Density-matrix bounds for H₂S⁺ as the S–H1 bond stretches, (7e, 6o)

The model geometry is C2v, with these bond lengths in Å: each S–H 1.37. Angle: H1–S–H2 93°. From there S–H1 is set to r = 1.2, 1.37, 1.6, 2, 2.3, 2.7 and 3.4 Å, the pieces moving rigidly. At each point H is the Coulomb Hamiltonian of 7 electrons in the 6 natural orbitals of a ²A″ CASSCF/cc-pVDZ solution, with 5 inner orbitals (4 a′, 1 a″) kept full. This finite model is defined by its integrals in double precision, and its lower bounds say nothing about the continuum.

Orbitals at 1.37 Å (Cs labels; main atomic weights):
1 (a′): on S; S 3s 87%, H 1s 9%
2 (a′): σ(S–H); S 3p 69%, H 1s 29%
3 (a′): σ(S–H); S 3p 56%, H 1s 41%
4 (a″): S 3pπ
5 (a′): σ*(S–H); H 1s 52%, S 3p 43%
6 (a′): σ*(S–H); H 1s 51%, S 3p 25%, non-valence 11%

E(r) is H's lowest doublet eigenvalue, in millihartree (mEh) from −398.350 hartree. The correlation energy will mean its depth below Φ, the high-spin determinant of these orbitals with most weight in that state. How do the lower bounds hold up along this path, and what do they prove about its shape?

Energy bounds are rounded outwards (lower ones down, upper ones up). The gaps and percentages that follow come from the printed numbers.

⟨H⟩ is linear in the one- and two-electron density matrices (the moments), so its minimum under conditions that every state obeys is a lower bound, here certified in interval arithmetic. The minimizing moments are called the optimum. With annihilators a, occupations n = a†a and their total N, ⟨B†B⟩ ≥ 0 for any linear combination B of monomials aa (D), a†a† (Q) or a†a (G). For aaa (T1) or a†aa (T2), the three-electron terms cancel in ⟨B†B + BB†⟩ ≥ 0. With S_z = S = 1/2, the sum rules are ⟨X(N↑ − 4)⟩ = ⟨X(N↓ − 3)⟩ = ⟨XS₊⟩ = 0 for X = 1 or a†a.

Full CI gives the trial state Ψ (²A″), which is numerically exact, so the gaps below are the lower bounds' own slack.
r | natural occupations | weight of Φ | correlation energy | E ≤
1.2 Å | 1.99 1.98 1.97 1.00 0.03 0.02 | 0.97 | 37.6 | −22.163
1.37 Å | 1.99 1.98 1.97 1.00 0.04 0.03 | 0.97 | 41.1 | −41.251
1.6 Å | 1.99 1.97 1.95 1.00 0.06 0.03 | 0.95 | 47.9 | −26.940
2 Å | 1.99 1.97 1.85 1.00 0.15 0.03 | 0.90 | 66.2 | 20.795
2.3 Å | 1.99 1.97 1.72 1.00 0.28 0.03 | 0.82 | 87.3 | 49.034
2.7 Å | 1.99 1.97 1.48 1.00 0.52 0.03 | 0.66 | 126 | 69.754
3.4 Å | 1.99 1.97 1.17 1.00 0.83 0.03 | 0.46 | 196 | 80.003
At 3.4 Å, Φ is a poor reference. It may lie well above the Hartree–Fock determinant, which would make the relative gaps there look smaller.

Lower bounds, with each gap as a share of the correlation energy:
r | DQ | DQG | DQG+T1 | DQG+T1+T2
1.2 Å | −51.1 (77%) | −25.25 (8.2%) | −23.108 (2.5%) | −22.171 (0.021%)
1.37 Å | −72.7 (77%) | −44.31 (7.4%) | −42.247 (2.4%) | −41.261 (0.024%)
1.6 Å | −62.7 (75%) | −30.15 (6.7%) | −27.998 (2.2%) | −26.954 (0.029%)
2 Å | −17.7 (58%) | 17.23 (5.4%) | 19.638 (1.7%) | 20.767 (0.042%)
2.3 Å | 10.0 (45%) | 45.25 (4.3%) | 47.866 (1.3%) | 48.998 (0.041%)
2.7 Å | 30.7 (31%) | 65.90 (3.1%) | 68.735 (0.81%) | 69.714 (0.032%)
3.4 Å | 40.7 (20%) | 76.52 (1.8%) | 79.332 (0.34%) | 79.985 (0.0092%)
mean seconds | 0.1 | 0.2 | 0.3 | 2.4

Next is the DQG optimum, uncertified. An eigenvalue is the least value of a condition's mean square over B with coefficients of norm 1 (– if above −10⁻⁵).
r | DQG gap | largest difference from Ψ's occupations | T1 eigenvalue | T2 eigenvalue | gap closed by T1
1.2 Å | 3.087 | 0.0036 | −0.0037 | −0.0060 | 69%
1.37 Å | 3.059 | 0.0031 | −0.0032 | −0.0050 | 67%
1.6 Å | 3.21 | 0.0041 | −0.0039 | −0.0057 | 67%
2 Å | 3.565 | 0.0058 | −0.0054 | −0.0077 | 68%
2.3 Å | 3.784 | 0.0059 | −0.0071 | −0.0094 | 69%
2.7 Å | 3.854 | 0.0068 | −0.0086 | −0.011 | 74%
3.4 Å | 3.483 | 0.0070 | −0.0080 | −0.012 | 81%

At 1.37 Å, Ψ has the leading weights |222100⟩ 0.967, |211111⟩ 0.010, |220120⟩ 0.0064 (digits are occupations of that point's natural orbitals, in order). The DQG optimum violates T1, for example on orbitals 2 [σ(S–H)] and 4 [S 3pπ]. For B = a₄↓a₄↑a₂↓ (braces are anticommutators), {B†, B} = n₂↓n₄↑n₄↓ + (1−n₂↓)(1−n₄↑)(1−n₄↓) = 1 − n₂↓ − n₄↑ − n₄↓ + n₂↓n₄↑ + n₂↓n₄↓ + n₄↑n₄↓ has the rounded mean 0.0000 in Ψ, but −0.0011 in that optimum. Alone, this inequality gains next to nothing.

That optimum also violates T2, for example on orbitals 3 [σ(S–H)] and 4 [S 3pπ]. For B = a†₃↑a₄↓a₄↑, {B†, B} = (1−n₃↑)n₄↑n₄↓ + n₃↑(1−n₄↑)(1−n₄↓) = n₃↑ − n₃↑n₄↑ − n₃↑n₄↓ + n₄↑n₄↓ has the rounded mean 0.0000 in Ψ, but −0.0007 in that optimum. Alone, this inequality gains next to nothing.

At 2.7 Å, where the DQG gap is largest in mEh, Ψ has the leading weights |222100⟩ 0.664, |220120⟩ 0.192, |221110⟩ 0.124. The DQG optimum violates T2, for example on orbitals 2 [σ(S–H2)], 3 [σ(S–H1)], 5 [σ*(S–H1)] and 6 [σ*(S–H2)]. Take B₁ = a†₃↓a₆↓a₂↓ and B₂ = a†₅↑a₆↓a₂↑.
rounded mean of | Ψ | DQG
{B₁†, B₁} = n₂↓(1−n₃↓)n₆↓ + (1−n₂↓)n₃↓(1−n₆↓) = n₃↓ − n₂↓n₃↓ + n₂↓n₆↓ − n₃↓n₆↓ | 0.002 | 0.003
{B₂†, B₂} = n₂↑(1−n₅↑)n₆↓ + (1−n₂↑)n₅↑(1−n₆↓) | 0.001 | 0.002
{B₁†, B₂} = −[n₆↓ + (1−n₆↓)]a†₂↓a†₅↑a₃↓a₂↑ = −a†₂↓a†₅↑a₃↓a₂↑ | 0.000 | 0.007
In the last column the cross term's size exceeds the Cauchy–Schwarz limit √(0.003×0.002) = 0.002. For B = B₁ − B₂, ⟨B†B + BB†⟩ = 0.003 + 0.002 − 2×0.007 = −0.009, against 0.003 in Ψ. Alone, this 2×2 block gives E ≥ 65.98, closing 2.1% of the gap.

That optimum also violates T1, for example on orbitals 2 [σ(S–H2)], 3 [σ(S–H1)], 5 [σ*(S–H1)] and 6 [σ*(S–H2)]. Take B₁ = a₆↓a₅↑a₂↓ and B₂ = a₆↓a₃↓a₂↑.
rounded mean of | Ψ | DQG
{B₁†, B₁} = n₂↓n₅↑n₆↓ + (1−n₂↓)(1−n₅↑)(1−n₆↓) = 1 − n₂↓ − n₅↑ − n₆↓ + n₂↓n₅↑ + n₂↓n₆↓ + n₅↑n₆↓ | 0.0023 | 0.0039
{B₂†, B₂} = n₂↑n₃↓n₆↓ + (1−n₂↑)(1−n₃↓)(1−n₆↓) | 0.0018 | 0.0017
{B₁†, B₂} = [n₆↓ + (1−n₆↓)]a†₂↓a†₅↑a₃↓a₂↑ = a†₂↓a†₅↑a₃↓a₂↑ | 0.0000 | −0.0065
In the last column the cross term's size exceeds the Cauchy–Schwarz limit √(0.0039×0.0017) = 0.0026. For B = B₁ + B₂, ⟨B†B + BB†⟩ = 0.0039 + 0.0017 − 2×0.0065 = −0.0074, against 0.0041 in Ψ. Alone, this 2×2 block gives E ≥ 65.96, closing 1.6% of the gap.

At 3.4 Å, Ψ has the leading weights |222100⟩ 0.464, |220120⟩ 0.292, |221110⟩ 0.224. The DQG optimum violates T2, for example on orbitals 2 [σ(S–H2)], 3 [σ(S–H1)], 5 [σ*(S–H1)] and 6 [σ*(S–H2)]. Take B₁ = a†₃↓a₆↓a₂↓ and B₂ = a†₅↑a₆↓a₂↑.
rounded mean of | Ψ | DQG
{B₁†, B₁} = n₂↓(1−n₃↓)n₆↓ + (1−n₂↓)n₃↓(1−n₆↓) = n₃↓ − n₂↓n₃↓ + n₂↓n₆↓ − n₃↓n₆↓ | 0.0026 | 0.0024
{B₂†, B₂} = n₂↑(1−n₅↑)n₆↓ + (1−n₂↑)n₅↑(1−n₆↓) | 0.0012 | 0.0019
{B₁†, B₂} = −[n₆↓ + (1−n₆↓)]a†₂↓a†₅↑a₃↓a₂↑ = −a†₂↓a†₅↑a₃↓a₂↑ | 0.0000 | 0.0060
In the last column the cross term's size exceeds the Cauchy–Schwarz limit √(0.0024×0.0019) = 0.0021. For B = B₁ − B₂, ⟨B†B + BB†⟩ = 0.0024 + 0.0019 − 2×0.0060 = −0.0077, against 0.0038 in Ψ. Alone, this 2×2 block, the better of two tried, gives E ≥ 76.59, closing 2.0% of the gap.

One point's lower bound and another's upper bound enclose E(3.4 Å) − E(1.37 Å), which the trial energies put at 121.254.
conditions | at least | at most | width over that
DQG | 76.52 − (−41.251) = 117.771 | 80.003 − (−44.31) = 124.313 | 5.4%
DQG+T1 | 79.332 − (−41.251) = 120.583 | 80.003 − (−42.247) = 122.25 | 1.4%
DQG+T1+T2 | 79.985 − (−41.251) = 121.236 | 80.003 − (−41.261) = 121.264 | 0.023%
DQG proves that 1.37 Å is the lowest of these points in this orbital space, whereas DQ cannot rule out 1.2 Å or 1.6 Å.